A donor in a parabolic wire and a transverse magnetic field

The confinement has ω_x = 0.5 and ω_z = 0.5, and B = 1 lies along z. In effective atomic units and without spin, H = ½(p + A)² + 0.125x² + 0.125z² − 1/r, with A = (0, x, 0). Enclose E, the lowest level with odd parity under (x, y) → (−x, −y) and even parity under z → −z, in the 3D continuum.

Bounds, including intermediate ones, are rounded outwards (lower ones down, upper ones up). Gaps and percentages come from the printed numbers.

Expanded, H = H₀ − 1/r with H₀ = ½p² + 0.625x² + 0.125z² + x p_y. Its normal modes have Ω⁴ − 1.25Ω² = 0, or Ω = 0 and 1.118; Ω = 0.5 along z. So its spectrum in the sector starts at E₀ ≈ 0.8090.

By the diamagnetic inequality, 0.39(p + A)² − 1/r ≥ −0.5/0.78. The rest of H is at least 0.2780, so E ≥ −0.3631. Giving 0.095p² to the attraction puts its level n = 2 at −0.125/0.19. Then H₀ − 0.095p² has Ω⁴ − 1.0125Ω² = 0, or Ω = 0 and 1.0062; Ω = 0.45 along z, so it's at least 0.7281. Together, E ≥ 0.0702. From above, the trial function r e^(−λr) with nℓ, m = 2p, −1 has ⟨H⟩ = 0.5λ² − 0.5λ − 0.5 + 2.0625/λ², and λ = 1.6 gives E ≤ 0.7857.

To prove E ≥ ε, show that H − ε has no negative eigenvalue. For a share t of the kinetic energy, write H − ε = [t(p² + λ²)/2 − 1/r] + W. The bracket is diagonal in the Sturmians, which are Coulomb functions with the common exponent λ and ⟨1/r⟩ = 1. Its entries are tλn − 1, with n = radial nodes + ℓ + 1, so only the first few are negative. If W ≥ 0, then W ≥ WP(PWP)⁻¹PW for any projector P (Aronszajn), and with P on a few Sturmians that leaves a finite matrix.

Now P takes all Sturmians with n ≤ N. The upper bound is Rayleigh–Ritz's in the same shells, with its own λ, and both are checked in interval arithmetic.
N | functions | λ | t | lower | upper | gap/binding | seconds, given λ
2 | 2 | 2.1 | 0.2 | 0.282 | 0.65 | 0.75 | 0.01
3 | 4 | 2.1 | 0.195 | 0.295 | 0.53 | 0.48 | 0.02
4 | 10 | 2.1 | 0.1894 | 0.309 | 0.408 | 0.20 | 0.02
6 | 28 | 2.1 | 0.1873 | 0.3161 | 0.340 | 0.049 | 0.03
8 | 60 | 2.1 | 0.1867 | 0.3178 | 0.3248 | 0.014 | 0.05
11 | 140 | 2.1 | 0.186 | 0.3188 | 0.32084 | 0.0042 | 0.1
15 | 336 | 2.1 | 0.1859 | 0.31983 | 0.32021 | 7.8e-4 | 1
17 | 480 | 3 | 0.099 | 0.32006 | 0.32017 | 2.3e-4 | 0.7
With E₀ ≈ 0.809017, the binding energy obeys 0.48884 ≤ E₀ − E ≤ 0.48896, and relative gaps use its lower end. The earlier lower bounds fall short of the best upper one by 140% (diamagnetic inequality) and 51% (shared kinetic energy).

Keeping only the lowest angular momenta, at N = 11 and the same λ, with t searched afresh:
max ℓ | its weight in ψ at N = 17 (uncertified) | lower | upper
1 | 0.9283 | 0.303 | 0.46
3 | 0.0615 | 0.3150 | 0.350
5 | 0.0083 | 0.3177 | 0.3279
7 | 0.0015 | 0.3187 | 0.3223

The best Ritz function's moments (uncertified), with the first trial's in brackets, are ⟨1/r⟩ ≈ 0.623 (0.800), ⟨x²⟩ ≈ 0.887 (1.17), ⟨y²⟩ ≈ 2.32 (1.17), ⟨z²⟩ ≈ 0.786 (0.586) and ⟨L_z⟩ ≈ −0.459 (−1.00).

Other levels, bounded the same way:
sector | level | lower | upper | level − E ≥ | ≤
even m, even in z | 1 | −0.20006 | −0.20005 | −0.52023 | −0.52011
even m, odd in z | 1 | 0.75708 | 0.75721 | 0.43691 | 0.43715
odd m, odd in z | 1 | 0.94879 | 0.94921 | 0.62862 | 0.62915

Varying B:
B | E₀ | binding at least | at most
0.35 | 0.5552 | 0.31775 | 0.31791
0.7 | 0.6801 | 0.41373 | 0.41399
1 | 0.8090 | 0.48884 | 0.48896
1.4 | 0.9933 | 0.57397 | 0.57471